43 particles with the Gaussian core exp(−2r²) in a periodic 2D cell

43 identical classical particles lie in a periodic cell of area 43, which is a 1 : √2 rectangle. They and their images interact by v(r) = exp(−2r²). Enclose e₀, the least value of the energy per particle e.

Bounds, including those on the frustration, are rounded outwards (lower ones down, upper ones up). Gaps come from the printed bounds.

The edges are 5.514, 7.798, and the wave exp(2πik·x) with indices (n₁ n₂) has k² = q/60.811, where q = 2n₁² + n₂². Take Ewald's split v = s + w with w = v and s = 0, as this Gaussian is wide, and let a hat denote the Fourier transform. Then e = b + ½ Σ s(r) + ½ Σ m ŵ(k). The first sum is over a particle's partners and images, averaged over particles, and the second over k ≠ 0, with m = |Σ exp(2πik·x)|²/1849. The constant is b = [ŵ(0) − w(0)]/2 = 0.285398. Both sums are nonnegative, so e₀ ≥ 0.2853.

A Bravais lattice fits if its reciprocal basis has integer indices with determinant ±43. The best found are:
basis | q | first three r (partners) | ½ Σ m ŵ | e, at most
(5 −3) (1 8) | 59, 66 | 0.985 (2), 1.042 (2), 1.263 (2) | 0.02111 | 0.30651
(4 5) (3 −7) | 57, 67 | 0.968 (2), 1.05 (2), 1.295 (2) | 0.02264 | 0.30804
(2 −7) (5 4) | 57, 66 | 0.968 (2), 1.042 (2), 1.326 (2) | 0.0230922 | 0.30850
(5 2) (4 −7) | 54, 81 | 0.942 (2), 1.154 (2), 1.168 (2) | 0.02370 | 0.30910
The best of 304 numerical descents is lower by 0.00304. A particle's nearest partners average 0.14 at 0.91–0.92, 0.19 at 0.96–0.97, 0.093 at 0.99, 0.37 at 1.01–1.02, 4.65 at 1.04–1.14 and 0.19 at 1.16, and its verified energy gives e₀ ≤ 0.30347.

Following Delsarte and Yudin, move a function g(x) = Σ g_k cos(2πk·x)/43 from the first sum to the second. Both stay nonnegative if g lies below s summed over images and g_k ≥ −ŵ(k), and the bound rises by [g₀ − g(0)]/2. Linear programs find g, and Taylor bounds on boxes prove the inequality. Gaps are relative to the 0.0181 between b and the upper bound. Unused waves have g_k = 0, so their ½ Σ m ŵ is dropped, which is listed for the best trial on the same scale. The relaxed (dual) optimum can give an unused wave an impossible m ≤ −0.002, and the first with k² < 5.5 is named.
q up to | waves | lower bound | gap | dropped | violated | seconds
19 | 46 | no gain | – | 98% | m(3 5) = −0.0098 | 0.05
38 | 88 | no gain | – | 95% | m(5 0) = −0.016 | 0.05
68 | 154 | 0.2883 | 84% | 23% | m(1 9) = −0.011 | 0.5
136 | 306 | 0.30111 | 13% | under 0.1% | m(8 3) = −0.19 | 0.4
204 | 460 | 0.30146 | 11% | under 0.1% | m(10 3) = −0.069 | 1.7
306 | 690 | 0.30147 | 11% | under 0.1% | m(3 17) = −0.012 | 2.9
So 0.30147 ≤ e₀ ≤ 0.30347.

Some waves of the best certificate, with m averaged over those related by symmetry (uncertified; 0 means zero within the solvers' tolerance):
indices | number | q | k | ŵ | ŵ + g_k | m, relaxed | m, trial
(0 1) | 2 | 1 | 0.128 | 1.45 | 1.31 | 0 | 4×10⁻⁶
(1 0) | 2 | 2 | 0.181 | 1.34 | 1.20 | 0 | 7×10⁻⁶
(1 1) | 4 | 3 | 0.222 | 1.23 | 1.10 | 0 | 9×10⁻⁶
(2 5) | 4 | 33 | 0.737 | 0.108 | 0.0668 | 0 | 0.0011
(3 6) | 4 | 54 | 0.942 | 0.0196 | 0.00421 | 0 | 0.0025
(5 2) | 4 | 54 | 0.942 | 0.0196 | 0.00373 | 0 | 0.0060
(2 7) | 4 | 57 | 0.968 | 0.0154 | 0.00241 | 0 | 0.00096
(4 5) | 4 | 57 | 0.968 | 0.0154 | 0.00230 | 0 | 0.0094
(5 3) | 4 | 59 | 0.985 | 0.0131 | 0.0012 | 0 | 0.023
(0 8) | 2 | 64 | 1.026 | 0.00872 | 0 | 0.0062 | 0.0091
(1 8) | 4 | 66 | 1.042 | 0.00741 | 0 | 0.041 | 0.0057
(5 4) | 4 | 66 | 1.042 | 0.00741 | 0 | 0.045 | 0.019
(3 7) | 4 | 67 | 1.050 | 0.00684 | 0 | 0.32 | 0.79
(4 6) | 4 | 68 | 1.057 | 0.00630 | 0 | 0.29 | 0.016
(2 8) | 4 | 72 | 1.088 | 0.00456 | 0 | 0.31 | 0.0072
(6 0) | 2 | 72 | 1.088 | 0.00456 | 0 | 0.37 | 0.73
(6 1) | 4 | 73 | 1.096 | 0.00420 | 0 | 0.065 | 0.029
(5 5) | 4 | 75 | 1.111 | 0.00357 | 0 | 0.021 | 0.0078
(6 2) | 4 | 76 | 1.118 | 0.00329 | 0 | 0.22 | 0.012
(0 9) | 2 | 81 | 1.154 | 0.00220 | 0.00012 | 0 | 0.0030
(4 7) | 4 | 81 | 1.154 | 0.00220 | 1.7×10⁻⁵ | 0 | 0.015
Over all waves, and from unrounded values, the trial's ½ Σ (ŵ + g_k) m is 66% of the gap, with 7% from (2 5), and its pairs' s − g is the rest.

The infinite triangular crystal has e = 0.301194. This cell provably frustrates it, by between 0.00027 and 0.0023 per particle.